6 repelling beads joined by 8 springs

Classical beads a to f move in three dimensions. Each of the springs ab, ae, bc, bd, be, cd, cf, de has the energy r²/2, and each of the 15 pairs of beads adds 1/r, r being their distance. Springs can cross. Enclose the lowest energy E₀.

Bounds are rounded outwards (lower ones down, upper ones up), the best c down, and energies in other dimensions up. Gaps come from the printed bounds.

For any w > 0, 1/r ≥ m(w) − wr²/2 with m = (3/2)w^(1/3), and equality at w = 1/r³. Giving each pair a weight w leaves Σ m(w) plus a quadratic form in the positions, with the matrix Ω = L − L(w), where L is the springs' graph Laplacian and L(w) that of the weights. So Ω ⪰ 0 proves E₀ ≥ Σ m(w).

Equal weights. The degrees are 2, 4, 3, 3, 3, 1, and det(λ − L) = λ(λ⁵ − 16λ⁴ + 96λ³ − 264λ² + 320λ − 126). Its lowest nonzero root, 0.7312, must cover the eigenvalue 6w of L(w), so w = 0.1218 (rounded down) and E₀ ≥ 11.15.

Paths. There are 8, 5, 2 pairs at graph distances D = 1, 2, 3. Try w = c/D³. By Cauchy–Schwarz a pair's r² is at most D times the sum of r² along a shortest path, so it loads each spring there by c/D², shared equally among such paths. The loads, divided by c, are
bc: 1 + (5/2)/4 + (3/2)/9 = 1.7917
cf: 1 + 2/4 + 2/9 = 1.7222
ab: 1 + (3/2)/4 + 1/9 = 1.4861
cd: 1 + (3/2)/4 + (1/2)/9 = 1.4306
de: 1 + 1/4 + (1/2)/9 = 1.3056
be: 1 + (1/2)/4 + (1/2)/9 = 1.1806
ae bd: 1 + (1/2)/4 = 1.125
Loads up to 1 keep Ω ⪰ 0, so c ≈ 0.5581. The unrounded c gives m ≈ 1.2350, 0.6175, 0.4117 and E₀ ≥ 13.79. Testing Ω directly allows c = 0.6326, for 14.37.

Free weights. E is convex in the Gram matrix of the beads, so its minimum in 5 dimensions is easy to find, and its unrounded distances give the best w, here rounded down.
pairs | D | r | w | m
ab | 1 | 1.164 | 0.634 | 1.28861
ae | 1 | 1.041 | 0.885 | 1.44014
bc | 1 | 1.266 | 0.492 | 1.18417
bd | 1 | 0.986 | 1.04 | 1.51974
be | 1 | 1.016 | 0.952 | 1.47561
cd | 1 | 1.134 | 0.685 | 1.32227
cf | 1 | 1.208 | 0.566 | 1.24079
de | 1 | 1.127 | 0.698 | 1.33059
ac | 2 | 2.429 | 0.0698 | 0.61760
ad | 2 | 1.909 | 0.143 | 0.78440
bf | 2 | 2.438 | 0.069 | 0.61523
ce | 2 | 2.049 | 0.116 | 0.73155
df | 2 | 2.272 | 0.0852 | 0.66004
af | 3 | 3.579 | 0.0218 | 0.41903
ef | 3 | 3.257 | 0.0289 | 0.46032
Ω has the diagonal 0.246, 0.813, 1.071, 0.349, 0.32, 0.229, and exact elimination finds only the positive pivots 0.246, 0.269, 0.444, 0.03, 0.0005. So E₀ ≥ 15.0900. Weights of 14 digits (<0.01 s) give 15.096415, and with the best of 150 descents in 3D,
15.096415 ≤ E₀ ≤ 15.096416.

Relative to the upper bound, the gap is 26% with equal weights, 8.7% with paths, 4.8% with the best c and under 0.0001% with free weights. The relaxed optimum spans 2 dimensions (numerically), with Σx² = 8.68, 1.04 along its principal axes. In a ground state the form ½ Σ Ω_ij x_i·x_j of the 14-digit weights can't exceed their gap, 1×10⁻⁶. Past its lowest 3, the eigenvalues of that Ω exceed 0.47, so the squared distances from a plane sum to at most 5×10⁻⁶. In 1D the best found is 15.940.